A donor in a parabolic wire

The confinement has ω_x = 0.25 and ω_y = 0.5. In effective atomic units and without spin, H = ½p² + 0.03125x² + 0.125y² − 1/r. Enclose E, the lowest level with even parity under x → −x, odd parity under y → −y and even parity under z → −z, in the 3D continuum.

Bounds, including intermediate ones, are rounded outwards (lower ones down, upper ones up). Gaps and percentages come from the printed numbers.

Expanded, H = H₀ − 1/r with H₀ = ½p² + 0.03125x² + 0.125y². Its normal modes have Ω = 0.25 along x; Ω = 0.5 along y, with one quantum of 0.5 for the odd parity, and motion along z is free. So its spectrum in the sector starts at E₀ = 0.875.

Dropping the harmonic terms leaves the Coulomb level n = 2, so E ≥ −1/8. Giving 0.225p² to the attraction puts its level n = 2 at −0.125/0.45. Then H₀ − 0.225p² starts at 0.875·√0.55 ≥ 0.6489. Together, E ≥ 0.3711. From above, the trial function r e^(−λr) with nℓ, abs(m) = 2p, 1 has ⟨H⟩ = 0.5λ² − 0.5λ + (39/64)/λ², and λ = 1.2 gives E ≤ 0.5432.

To prove E ≥ ε, show that H − ε has no negative eigenvalue. For a share t of the kinetic energy, write H − ε = [t(p² + λ²)/2 − 1/r] + W. The bracket is diagonal in the Sturmians, which are Coulomb functions with the common exponent λ and ⟨1/r⟩ = 1. Its entries are tλn − 1, with n = radial nodes + ℓ + 1, so only the first few are negative. If W ≥ 0, then W ≥ WP(PWP)⁻¹PW for any projector P (Aronszajn), and with P on a few Sturmians that leaves a finite matrix. For one function φ, with w = ⟨s, Wφ⟩ on each Sturmian s, the determinant changes sign, so that one negative eigenvalue is lifted, if ⟨φ, Wφ⟩ + Σw²/(tλn − 1) < 0. Sturmians left out of a table have w = 0.

Take t = 0.343, λ = 1.3 and ε = 0.417. Then H₀ − 0.1715p² starts at 0.875·√0.657 ≥ 0.70923. That is at least ε + tλ²/2 = 0.706835, so W ≥ 0. For the single Sturmian φ with nℓ, abs(m) = 2p, 1,
  Wφ = [1.7082/r − 1.262 + 0.03125x² + 0.125y²]φ.
The table has each operator's element between s and φ at λ = 1. By scaling, w is their sum with the weights −1.262/1.3 ≈ −0.97077, 0.03125/1.3³ ≈ 0.014224 and 0.125/1.3³ ≈ 0.056896, plus 1.7082 for s = φ.
s (nℓ, abs(m)) | overlap | x² | y² | w | tλn − 1 | w²/(tλn − 1)
2p, 1 | 2 | 3 | 9 | 0.3214 | −0.1082 | −0.9547
3p, 1 | −1 | −9/2 | −27/2 | 0.1387 | 0.3377 | 0.05697
4p, 1 | 0 | 9√10/10 | 27√10/10 | 0.5263 | 0.7836 | 0.3535
4f, 3 | 0 | 6 | −6 | −0.2560 | 0.7836 | 0.08363
4f, 1 | 0 | −2√15/5 | −6√15/5 | −0.2865 | 0.7836 | 0.1048
5p, 1 | 0 | −3√5/10 | −9√5/10 | −0.1240 | 1.2295 | 0.01251
5f, 3 | 0 | −3√2/2 | 3√2/2 | 0.09052 | 1.2295 | 0.006664
5f, 1 | 0 | √30/10 | 3√30/10 | 0.1013 | 1.2295 | 0.008346
The last column and ⟨φ, Wφ⟩ = 0.3214 add up to −0.0069 < 0. That lifts the bracket's only negative entry, so E ≥ 0.417.

A mixture φ = Σ c·s does better, at t = 0.27, λ = 1.5 and ε = 0.437. Then H₀ − 0.135p² starts at 0.875·√0.73 ≥ 0.74760. That covers ε + tλ²/2 = 0.74075. With ⟨X⟩ for ⟨s, Xφ⟩ at λ = 1.5,
  w = ⟨s, Wφ⟩ = 1.095·n·c − 1.562⟨1⟩ + 0.03125⟨x²⟩ + 0.125⟨y²⟩.
s (nℓ, abs(m)) | c | ⟨1⟩ | ⟨x²⟩ | ⟨y²⟩ | w | tλn − 1 | w²/(tλn − 1)
2p, 1 | 15 | 22.667 | 19.142 | 50.315 | 4.332 | −0.19 | −98.77
3p, 1 | −4 | −16.946 | −33.303 | −82.130 | 2.023 | 0.215 | 19.04
4p, 1 | −1 | 1.5497 | 24.796 | 51.901 | 0.4619 | 0.62 | 0.34
4f, 3 | 1 | 2.6667 | 48.379 | −24.676 | −1.358 | 0.62 | 2.974
4f, 1 | 1 | 2.667 | −8.764 | −17.11 | −2.198 | 0.62 | 7.792
5p, 1 | 0 | 1.414 | −6.043 | −2.227 | −2.676 | 1.025 | 6.986
5f, 3 | 0 | −0.9428 | −26.23 | 1.090 | 0.7892 | 1.025 | 0.6076
5f, 1 | 0 | −0.9428 | 2.819 | −1.281 | 1.401 | 1.025 | 1.915
6p, 1 | 0 | 0 | −1.771 | −11.32 | −1.470 | 1.43 | 1.511
6f, 3 | 0 | 0 | 1.679 | 10.17 | 1.324 | 1.43 | 1.226
6f, 1 | 0 | 0 | 1.430 | 8.882 | 1.155 | 1.43 | 0.9329
6h, 5 | 0 | 0 | 8.889 | −8.889 | −0.8333 | 1.43 | 0.49
6h, 3 | 0 | 0 | 2.482 | −7.782 | −0.8952 | 1.43 | 0.5604
6h, 1 | 0 | 0 | −1.762 | −7.740 | −1.023 | 1.43 | 0.7318
7p, 1 | 0 | 0 | 0.8755 | 3.577 | 0.4745 | 1.835 | 0.12
7f, 3 | 0 | 0 | 1.437 | −3.601 | −0.4052 | 1.835 | 0.089
7f, 1 | 0 | 0 | −0.7113 | −2.972 | −0.3937 | 1.835 | 0.084
7h, 5 | 0 | 0 | −2.566 | 2.566 | 0.2406 | 1.835 | 0.032
7h, 3 | 0 | 0 | −0.7164 | 2.247 | 0.2585 | 1.835 | 0.036
7h, 1 | 0 | 0 | 0.50872 | 2.2344 | 0.2952 | 1.835 | 0.047
Here Σ cw = 52.87 and the last column sums to −53.26. Their total is negative, so E ≥ 0.437.

Now P takes all Sturmians with n ≤ N. The upper bound is Rayleigh–Ritz's in the same shells, with its own λ, and both are checked in interval arithmetic.
N | functions | λ | t | lower | upper | gap/binding | seconds, given λ
2 | 1 | 1.4 | 0.312 | 0.416 | 0.544 | 0.30 | 0.01
3 | 2 | 1.8 | 0.214 | 0.425 | 0.501 | 0.18 | 0.01
4 | 5 | 1.5 | 0.272 | 0.438 | 0.461 | 0.054 | 0.01
6 | 14 | 1.5 | 0.268 | 0.4463 | 0.4507 | 0.010 | 0.02
8 | 30 | 2 | 0.173 | 0.44846 | 0.44946 | 0.0023 | 0.02
11 | 70 | 2 | 0.173 | 0.449080 | 0.449154 | 1.7e-4 | 0.04
15 | 168 | 2 | 0.173 | 0.4491257 | 0.4491287 | 7.0e-6 | 0.1
21 | 440 | 2 | 0.17 | 0.449127653 | 0.449127693 | 9.4e-8 | 0.4
λ and t are only roughly tuned in each row, so a row can do worse than an earlier bound. The binding energy obeys 0.425872307 ≤ E₀ − E ≤ 0.425872347, and relative gaps use its lower end. The earlier lower bounds fall short of the best upper one by 135% (free atom), 18% (shared kinetic energy), 7.5% (one-function projection) and 2.8% (mixture). For a host like ZnSe (mass 0.16, permittivity 9) the energy unit is 53.8 meV, so this level lies about 22.9 meV below E₀.

Keeping only the lowest angular momenta, at N = 11 and the same λ, with t searched afresh:
max ℓ | its weight in ψ at N = 21 (uncertified) | lower | upper
1 | 0.9349 | 0.431 | 0.490
3 | 0.0595 | 0.4460 | 0.4542
5 | 0.0050 | 0.44854 | 0.44990
7 | 5.3e-4 | 0.44900 | 0.44926

The best Ritz function's moments (uncertified), with the first trial's in brackets, are ⟨1/r⟩ ≈ 0.524 (0.600), ⟨x²⟩ ≈ 1.31 (1.04), ⟨y²⟩ ≈ 2.52 (3.13) and ⟨z²⟩ ≈ 2.03 (1.04).

Other levels, bounded the same way:
sector | level | lower | upper | level − E ≥ | ≤
even in x, even in y, even in z | 1 | −0.38776 | −0.38775 | −0.83689 | −0.83687
even in x, even in y, odd in z | 1 | 0.13385 | 0.13387 | −0.31528 | −0.31525
odd in x, even in y, even in z | 1 | 0.25259 | 0.25260 | −0.19654 | −0.19652

The sector's lowest level of H + gy² is concave in g, and its slope is the mean ⟨y²⟩. So the chords between lower bounds at ±g and E ≤ 0.449127693 enclose that mean.
g | lower at g | lower at −g | mean ≥ | ≤
0.009 | 0.471435595 | 0.426120728 | 2.478 | 2.557
0.0009 | 0.451388774 | 0.446859551 | 2.5123 | 2.5202
0.00009 | 0.449354078 | 0.448901158 | 2.5153 | 2.5171